An exciton in a polarizable monolayer in a magnetic field

The Rytova–Keldysh attraction with screening length r₀ = 1 is v = ∫₀^∞ e^(−t) dt/√(r² + t²). In excitonic units the relative motion in the continuum plane has H = −½∇² + V, with V = −v + 0.125r² for equal masses and zero pseudomomentum in a field B = 1. Enclose E, the third level with angular momentum m = 1.

Bounds are rounded outwards (lower ones down, upper ones up), and coefficients so as to lower each tangent and raise the parabola. Gaps and percentages come from the printed numbers.

On radial functions, with measure r dr, H = −½(d²/dr² + (1/r)d/dr) + 0.5/r² + V. Near 0, v ≈ ln(1.123/r) + r, and far out v ≈ 1/r − 1/r³. Since V ≥ −1/r, the Coulomb level with two nodes, n = 7/2, gives E ≥ −1²/(2·3.5²) = −2/49. V is convex in 1/r, so it lies above its tangent at r = 2.6, 2.49 − 5.195/r. Hence E ≥ 2.49 − 5.195²/(2·3.5²) ≥ 1.388. V is concave in r², so it lies below the parabola −0.413 + 0.1369r² that touches at r = 3.3. Its frequency is ω = √0.2738, so E ≤ −0.413 + 6ω ≤ 2.727.

Some values, each from the unrounded v:
r | r·v | V | tangent | parabola
0.09 | 0.235 | −2.61 | −55.2 | −0.412
0.3 | 0.470 | −1.55 | −14.8 | −0.401
0.8 | 0.705 | −0.801 | −4.00 | −0.325
2 | 0.881 | 0.0594 | −0.108 | 0.135
3 | 0.930 | 0.815 | 0.758 | 0.819
5 | 0.968 | 2.93 | 1.45 | 3.01
8 | 0.986 | 7.88 | 1.84 | 8.35
20 | 0.998 | 50.0 | 2.23 | 54.3

Temple's E ≥ ⟨H⟩ − variance/(ρ − ⟨H⟩) needs a floor ρ under all but three levels of m = 1. The tangent at r = 2.9, with n = 9/2, gives 3.118 − 6.922²/(2·4.5²) ≥ 1.934, which is below E. Counting nodes in a staircase below V gives ρ = 3.57.

Lehmann's and Ritz's bounds from r (1 + αr)exp(−αr), with a geometric sequence of α chosen afresh in each row. The moments (uncertified) are Ritz's, and the variance is that of the mixture with the highest Temple bound. Gaps are relative to the last ⟨v⟩.
functions | first α | ratio | ⟨r⟩ | ⟨v⟩ | variance | lower | upper | gap/⟨v⟩ | seconds, given the α
3 | 1.4 | 1.2 | 2.44 | 0.632 | 0.46 | 1.5 | 3.3 | 4.4 | 0.03
4 | 1 | 1.2 | 2.90 | 0.525 | 0.75 | 1.6 | 3.0 | 3.5 | 0.02
5 | 1 | 1.3 | 2.99 | 0.449 | 0.52 | 2.11 | 2.75 | 1.6 | 0.03
7 | 1 | 1.2 | 3.12 | 0.406 | 0.12 | 2.52 | 2.63 | 0.27 | 0.04
10 | 0.9 | 1.2 | 3.08 | 0.405 | 0.028 | 2.584 | 2.604 | 0.049 | 0.04
14 | 0.7 | 1.2 | 3.07 | 0.405 | 0.0054 | 2.5959 | 2.5994 | 0.0086 | 0.06
19 | 0.6 | 1.2 | 3.07 | 0.405 | 4.4e-4 | 2.59862 | 2.59905 | 0.0011 | 0.08

So 2.59862 ≤ E ≤ 2.59905. Half of the variance comes from r < 5.5 with three functions, and from r < 4.3 with 19. Relative to ⟨v⟩, the earlier lower bounds fall short of the best upper one by 652% (Coulomb) and 299% (tangent).

Varying B:
B | tangent | parabola | lower | upper
0.35 | 0.3883 | 0.8807 | 0.78594 | 0.78649
0.7 | 0.92 | 1.867 | 1.7501 | 1.7516
1 | 1.388 | 2.727 | 2.59862 | 2.59905
1.4 | 2.034 | 3.883 | 3.7409 | 3.7442
2.8 | 4.326 | 7.976 | 7.798 | 7.813